Ten impenetrable particles of unequal masses

Point particles of masses 4, 3, 6, 1, 6, 1, 1, 6, 6 and 6 keep that order in a hard box of length 1. H = −Σ(1/mᵢ)∂ᵢ², and ψ vanishes at every contact, so this is a billiard in a 10-simplex. Bound its ground energy E, in units of π².

Bounds are rounded outwards (lower ones down, upper ones up). Percentages come from the printed bounds.

Equal masses m are free fermions with E = 385/m, and adding mass lowers E, so 385/6 ≤ E ≤ 385.

Let s₀, …, s₁₀ be the gaps. Their product φ is positive, and its local energy Hφ/φ, whose minimum is a lower bound (Barta), is 1/(2s₀s₁) + 2/(3s₁s₂) + 1/(3s₂s₃) + 2/(s₃s₄) + 1/(3s₄s₅) + 2/(s₅s₆) + 2/(s₆s₇) + 1/(3s₇s₈) + 1/(3s₈s₉) + 1/(3s₉s₁₀). Apply AM–GM with the weights (5, 4, 2, 8, 2, 7, 6, 3, 3, 4)/44. The resulting monomial is least at s = (5, 9, 6, 10, 10, 9, 13, 9, 6, 7, 4)/88, so π²E ≥ 8×44³/(4⁴·5⁵·6¹⁸·7¹⁴·8⁸·9²⁷·10²⁰·12⁸·13¹³·18⁶·20⁵·24⁴)^(1/44), or E ≥ 87.82.

Dropping the kinetic energy of every (k + 1)-th particle turns it into a wall that may stand anywhere. A block between walls costs e/length², and by Hölder the blocks together cost at least (Σ∛e)³. Unequal blocks are triangles and tetrahedra, certified by finite elements. Their e and all cube roots are rounded down.

k | frozen particles | blocks' masses and e | cost
1 | 1, 3, 5, 7, 9 | (3) 1/3; (1) 1; (1) 1; (6) 1/6; (6) 1/6 | (0.693 + 1 + 1 + 0.550 + 0.550)³ ≥ 54.56
1 | 2, 4, 6, 8, 10 | (4) 1/4; (6) 1/6; (6) 1/6; (1) 1; (6) 1/6 | (0.629 + 0.550 + 0.550 + 1 + 0.550)³ ≥ 35.25
2 | 1, 4, 7, 10 | (3, 6) 1.214; (6, 1) 2.475; (6, 6) 5/6 | (1.066 + 1.352 + 0.941)³ ≥ 37.89
2 | 2, 5, 8 | (4) 1/4; (6, 1) 2.475; (1, 1) 5; (6, 6) 5/6 | (0.629 + 1.352 + 1.709 + 0.941)³ ≥ 99.31
2 | 3, 6, 9 | (4, 3) 1.450; (1, 6) 2.475; (1, 6) 2.475; (6) 1/6 | (1.131 + 1.352 + 1.352 + 0.550)³ ≥ 84.31
3 | 1, 5, 9 | (3, 6, 1) 6.416; (1, 1, 6) 8.718; (6) 1/6 | (1.858 + 2.058 + 0.550)³ ≥ 89.07
3 | 2, 6, 10 | (4) 1/4; (6, 1, 6) 4.941; (1, 6, 6) 5.220 | (0.629 + 1.703 + 1.734)³ ≥ 67.22
3 | 3, 7 | (4, 3) 1.450; (1, 6, 1) 9.806; (6, 6, 6) 7/3 | (1.131 + 2.140 + 1.326)³ ≥ 97.14
3 | 4, 8 | (4, 3, 6) 3.381; (6, 1, 1) 8.718; (6, 6) 5/6 | (1.500 + 2.058 + 0.941)³ ≥ 91.06

Each particle moves in k of its k + 1 rows, so E ≥ 54.56 + 35.25 ≥ 89.81, E ≥ (37.89 + 99.31 + 84.31)/2 ≥ 110.7 and E ≥ (89.07 + 67.22 + 97.14 + 91.06)/3 ≥ 114.8. From above, try Πsᵃ, with a power a for each gap.

gap | adjacent Σ1/m | a | Σ(1/m)/(2a − 1) | mean s
s₀ | 1/4 | 1 | 1/4 | 3/44 = 0.068
s₁ | 1/4 + 1/3 = 7/12 | 3/2 | 7/24 | 4/44 = 0.091
s₂ | 1/3 + 1/6 = 1/2 | 5/4 | 1/3 | 3.5/44 = 0.080
s₃ | 1/6 + 1 = 7/6 | 7/4 | 7/15 | 4.5/44 = 0.102
s₄ | 1 + 1/6 = 7/6 | 7/4 | 7/15 | 4.5/44 = 0.102
s₅ | 1/6 + 1 = 7/6 | 7/4 | 7/15 | 4.5/44 = 0.102
s₆ | 1 + 1 = 2 | 9/4 | 4/7 | 5.5/44 = 0.125
s₇ | 1 + 1/6 = 7/6 | 7/4 | 7/15 | 4.5/44 = 0.102
s₈ | 1/6 + 1/6 = 1/3 | 5/4 | 2/9 | 3.5/44 = 0.080
s₉ | 1/6 + 1/6 = 1/3 | 5/4 | 2/9 | 3.5/44 = 0.080
s₁₀ | 1/6 | 1 | 1/6 | 3/44 = 0.068

With Σ(2a + 1) = 44 and the fourth column's sum, Dirichlet's integral gives π²E ≤ 43×42×(9889/2520)/4. A polynomial factor improves on it:

degree | terms | E ≤ | excess over 114.8 | time
0 | 1 | 179.6 | 56% | 9 ms
1 | 11 | 175.4 | 53% | 9 ms
2 | 66 | 162.0 | 41% | 20 ms
3 | 286 | 156.8 | 37% | 0.2 s

So 114.8 ≤ E ≤ 156.8, where the lower bound is that of k = 3. The last trial state has the mean gaps (0.066, 0.086, 0.081, 0.107, 0.107, 0.109, 0.132, 0.108, 0.073, 0.072, 0.059).